Ground state of 22 particles with the Coulomb repulsion 1/r in a 3D harmonic trap

22 identical classical particles move in 3 dimensions, each with the energy U = ρ²/2 at distance ρ from the centre. Each of the 231 pairs adds v = 1/r, with r the straight-line distance. Enclose the lowest energy E₀ over all configurations.

Bounds are rounded outwards (lower ones down, upper ones up). Gaps come from the printed bounds, and shares of the gap are rounded so that they add up.

The tangent in r² at r = 2.81 gives v ≥ 0.5338 − 0.022535r² (rounded outwards). As Σ_pairs r² ≤ 22 Σρ², each particle is left with U − 0.49577ρ² ≥ 0, and E₀ ≥ 123.3.

The best of 600 numerical descents (point group C2v), with its particles grouped by ρ, and with distances and energies from the unrounded positions:
particles | ρ | nearest r | ΣU | Σv within
1 | 0.001 | 2.065 | 4×10⁻⁷ | 0
21 | 2.06 to 2.09 | 1.57 to 1.7 | 45.373 | 80.644
Pairs between rows add 10.102. The total, verified and rounded up, gives E₀ ≤ 136.120.

Let K(x, x′) = Σ_m K_m(ρ, ρ′) P_m(cos γ), with Legendre polynomials of the angle γ at the centre. If each K_m is a positive semidefinite form in a few functions of ρ, then Σ_ij K, with i = j included, is a sum of squares. Subtracting it and sharing the one-body terms among the pairs gives E₀ ≥ 231 min [v − 2K(x, x′) + W(x) + W(x′)] with W = [U − K(x, x)]/21. With functions adapted to the trial configuration above, a semidefinite program picks K at sampled positions, and the minimum is then bounded rigorously on small cells, and far out by the growth of U. Its dual, the relaxed optimum, is a pair distribution that no configuration need have. The table gives its (uncertified) particle count and mean ρ in zones cut midway between the rows above. Gaps are relative to 22a|v′(a)| = 13.9, with a = 1.58 the median nearest distance.
functions for m = 0, 1, … | relaxed optimum | lower bound | gap | seconds
3 1 1 1 | 1.27 at 0.93, 20.73 at 1.92 | 131.31 | 35% | 4.1
4 2 2 1 1 1 | 0.42 at 0.14, 21.58 at 2 | 135.08 | 7.5% | 4.7
5 3 2 2 2 1 1 | 1.62 at 0.57, 20.38 at 2.1 | 135.855 | 1.9% | 5.3
5 4 3 3 2 2 2 1 1 | 1.25 at 0.28, 20.75 at 2.09 | 136.016 | 0.75% | 6.6
6 5 4 3 3 3 2 2 2 1 1 0 1 | 1.15 at 0.22, 20.85 at 2.08 | 136.020 | 0.72% | 8.5

A harmonic costs nothing on a thin shell where its own sum vanishes. On the trial's largest row, the unrounded angles give Σ_ij P_m(cos γ) = 2×10⁻⁶, 0.0001, 0.004, 0.22, 0.36, 0.16, 12.22, 103.96, 15.43, 18.06, 3.49, 5.41 for m = 1 to 12. Of the best kernel's gap of 0.100 (with shares from unrounded values), 33% is the trial's Σ_ij K, led by m = 7 (14%), m = 4 (9%) and m = 5 (7%). Passing from sampled positions to whole cells loses 12%, and the rest is pairs above the minimum.

The number n of particles with ρ < 1 is 1 in the trial and 1.15 in the best kernel's relaxed optimum. Once n is fixed, pairs with two, one or no particles there can have separate minima. For n = 1 a new kernel gives 21 × 0.587672 + 210 × 0.588959 ≥ 136.022. One more kernel is made for n = 0 and one for n = 2 to 22 together (19 s in all), and each n takes the best bound from any kernel, the earlier ones included:
n | E, at least
0 | 136.162
1 | 136.022
2 | 136.042
3 | 136.135
4 to 22 | 136.259
Bounds above 136.120 rule out all but n = 1 and 2 for a ground state. In all, 136.022 ≤ E₀ ≤ 136.120, a gap of 0.71% against the tangent's 92%.